Onsager's bound for 300 ions in a round harmonic trap

300 classical point ions move in three dimensions, each of charge q = 1. A pair at distance r has the energy qq′/r, and the trap gives each particle ρ²/2, where ρ is its distance from the centre. Enclose the lowest energy E₀.

Bounds are rounded outwards (lower ones down, upper ones up). Gaps come from the printed bounds.

Onsager's idea is to smear each charge over a ball of radius a. By Newton's theorem that can only lower the repulsions, and it adds the self-energy 3q²/(5a). The result is a charged fluid, whose energy is convex in its density, so it can't lie below the fluid's equilibrium.

The fluid. A layer that encloses the charge y balances at ρ³ = y, and adds (3/2)(y²)^(1/3) per unit charge, whose integral is 0.9(y⁵)^(1/3). Here y runs from 0 to 300, so ρ runs from 0 to 6.6943 and the energy is 12099.79.

Smearing also raises a particle's trap energy by (3/10)qa². The two costs are least at a³ = q, when the ball has the fluid's density, and then total 0.9q²/a. So a = 1, and with the unrounded a each particle costs 0.9. Subtracting 270.00 gives E₀ ≥ 11829.79.

The best of 31 numerical descents gives 11829.79 ≤ E₀ ≤ 11833.03. Its particles lie at these ρ:
fluid | crystal | 2a | median distance to the nearest particle
0.00–6.69 | 9 at 1.38–1.63, 38 at 2.64–3.38, 91 at 4.22–4.86, 162 at 5.63–6.08 | 2.00 | 1.65

Overlapping balls account for 20.8% of the gap (uncertified, from unrounded values): 1275 pairs within 2.00, the closest at 1.51. The rest is the smeared crystal's energy above the fluid's. Relative to the correlation energy, 266.8, by which the crystal undercuts the 12099.79 of the fluid, the gap is 1.2%. Other shapes, each at its best size, do no better:
smearing | lower bound | gap
hollow spheres | 11816.3 | 6.3%
Gaussian clouds | 11820.6 | 4.7%

By the virial theorem the trap holds a third of E₀, so in any ground state its energy is between 3943.26 and 3944.35, and the root-mean-square ρ between 5.1272 and 5.1280.